Testing the textbook uncertainty estimate for a quadratic-plus-quartic potential in four dimensions

(a) A particle in four dimensions has H = −∇² + V with V = r⁴/4 − r²/4 (ħ²/2m = 1). E₀ is its lowest energy with angular momentum ℓ = 3. The kinetic energy here is at least (81/4)⟨1/r⟩². Let C be the minimum over s > 0 of F = 81/(4s²) + V(s). Prove or refute the claim E₀ ≥ C.
(b) As in (a), with V = r⁴/4 − r²/2.
(c) As in (a), with V = r⁴/4 − 4r².

Bounds, including those on C, are rounded outwards (lower ones down, upper ones up). Gaps and percentages come from the rounded numbers as printed.

(a) Writing ψ = r³Yf(r), with Y a spherical harmonic, makes f a radial function in 10 dimensions, with ∇²f = f″ + 9f′/r and weight r⁹.

Jensen's inequality would settle it if V were convex in 1/r, but −r²/4 is concave in it. Here F = s⁴/4 − s²/4 + 81/(4s²), and
  s²(F − 127/16) = s⁶/4 − s⁴/4 − 127s²/16 + 81/4 = (s² − 7/2)²(s²/4 + 1) + (1/2)(s² − 4)² ≥ 0
while F(2) = 4 − 1 + 81/16 = 129/16 < 8.07. So C is at most that, and at least 127/16 > 7.93.

For real W(r), integrating ‖f′ + Wf‖² by parts gives H = A†A + U, with A = d/dr + W and U = V + div W − W², where div W = W′ + 9W/r (it is enough to treat f that vanish near r = 0). As A†A ≥ 0, E₀ ≥ inf U, and a number lies under U if the difference can be written with no negative term. With W = ar, U = r⁴/4 − (a² + 1/4)r² + 10a, and inf U is largest near a = 1.30. For W = 4r/3,
  div W = 40/3 and W² = 16r²/9
  U = r⁴/4 − 73r²/36 + 40/3
  U − 46/5 = r⁴/4 − 73r²/36 + 62/15 = (1/4)(r² − 73/18)² + 139/6480 ≥ 0
so E₀ ≥ 46/5 = 9.2. That exceeds C, so the claim is true here.

Upper bound. The mean energy of any trial state is at least E₀. Take f = φ = r e^(−5r²/6), so that f′/φ = 1/r − 5r/3. Averaging over the normalized φ², ⟨rⁿ⁺²⟩/⟨rⁿ⟩ = 3(n + 12)/10, so ⟨1/r²⟩ = 1/3, ⟨r²⟩ = 18/5 and ⟨r⁴⟩ = 378/25. Then
  kinetic = ⟨25r²/9 − 10/3 + 1/r²⟩ = 10 − 10/3 + 1/3 = 7
  potential = ⟨r⁴/4 − r²/4⟩ = 189/50 − 9/10 = 72/25
and E₀ ≤ 7 + 72/25 = 247/25 = 9.88.

So 9.20 ≤ E₀ ≤ 9.88, a gap of 6.9% of the height above the bottom of the well (9.92). Numerically (uncertified) E₀ ≈ 9.862. On the same scale the lower bound misses it by 6.7%, and the upper by 0.18%. C ≈ 7.965 lies below the numerical E₀ by 19% of that scale.

(b) Jensen's inequality would settle it if V were convex in 1/r, but −r²/2 is concave in it. Here F = s⁴/4 − s²/2 + 81/(4s²), and
  s²(F − 7) = s⁶/4 − s⁴/2 − 7s² + 81/4 = (s² − 4)²(s²/4 + 1/2) + (s² − 7/2)² ≥ 0
while F(2) = 4 − 2 + 81/16 = 113/16 < 7.063. So C is at most that, and at least 7.

With W = ar, U = r⁴/4 − (a² + 1/2)r² + 10a, and inf U is largest near a = 1.24. For W = 4r/3,
  div W = 40/3 and W² = 16r²/9
  U = r⁴/4 − 41r²/18 + 40/3
  U − 65/8 = r⁴/4 − 41r²/18 + 125/24 = (1/4)(r² − 41/9)² + 13/648 ≥ 0
so E₀ ≥ 65/8 = 8.125. That exceeds C, so the claim is true here.

Upper bound. Take f = φ = r^(4/3) e^(−5r²/6), so that f′/φ = 4/(3r) − 5r/3. Averaging over the normalized φ², ⟨rⁿ⁺²⟩/⟨rⁿ⟩ = (3n + 38)/10, so ⟨1/r²⟩ = 5/16, ⟨r²⟩ = 19/5 and ⟨r⁴⟩ = 418/25. Then
  kinetic = ⟨25r²/9 − 40/9 + 16/(9r²)⟩ = 95/9 − 40/9 + 5/9 = 20/3
  potential = ⟨r⁴/4 − r²/2⟩ = 209/50 − 19/10 = 57/25
and E₀ ≤ 20/3 + 57/25 = 671/75 < 8.947.

So 8.125 ≤ E₀ ≤ 8.947, a gap of 9.0% of the height above the bottom of the well (9.18). Numerically (uncertified) E₀ ≈ 8.9254. On the same scale the lower bound misses it by 8.7%, and the upper by 0.24%. C ≈ 7.0389 lies below the numerical E₀ by 21% of that scale.

(c) Jensen's inequality would settle it if V were convex in 1/r, but −4r² is concave in it. Here F = s⁴/4 − 4s² + 81/(4s²), and
  s²(F + 217/16) = s⁶/4 − 4s⁴ + 217s²/16 + 81/4 = (1/4)s²(s² − 17/2)² + (1/4)(s² − 9)² ≥ 0
while F(23/8) = 279841/16384 − 529/16 + 1296/529 < −13.532. So C is at most that, and at least −217/16 > −13.563.

With W = ar², U = (1/4 − a²)r⁴ − 4r² + 11ar, and inf U is largest near a = 0.211. For W = r²/4,
  div W = 11r/4 and W² = r⁴/16
  U = 3r⁴/16 − 4r² + 11r/4
  U + 13 = 3r⁴/16 − 4r² + 11r/4 + 13 = (r − 3)²(3r²/16 + 9r/8 + 1/16) + (r − 7/2)² + 3/16 ≥ 0
so E₀ ≥ −13. That exceeds C, so the claim is true here.

Upper bound. Take f = φ = r^(15/2) e^(−3r²/4), so that f′/φ = 15/(2r) − 3r/2. Averaging over the normalized φ², ⟨rⁿ⁺²⟩/⟨rⁿ⟩ = (n + 25)/3, so ⟨1/r²⟩ = 3/23, ⟨r²⟩ = 25/3 and ⟨r⁴⟩ = 75. Then
  kinetic = ⟨9r²/4 − 45/2 + 225/(4r²)⟩ = 75/4 − 45/2 + 675/92 = 165/46
  potential = ⟨r⁴/4 − 4r²⟩ = 75/4 − 100/3 = −175/12
and E₀ ≤ 165/46 − 175/12 = −3035/276 < −10.996.

So −13.000 ≤ E₀ ≤ −10.996, a gap of 40% of the height above the bottom of the well (4.95). Numerically (uncertified) E₀ ≈ −11.0481. On the same scale the lower bound misses it by 39%, and the upper by 1.1%. C ≈ −13.5560 lies below the numerical E₀ by 51% of that scale.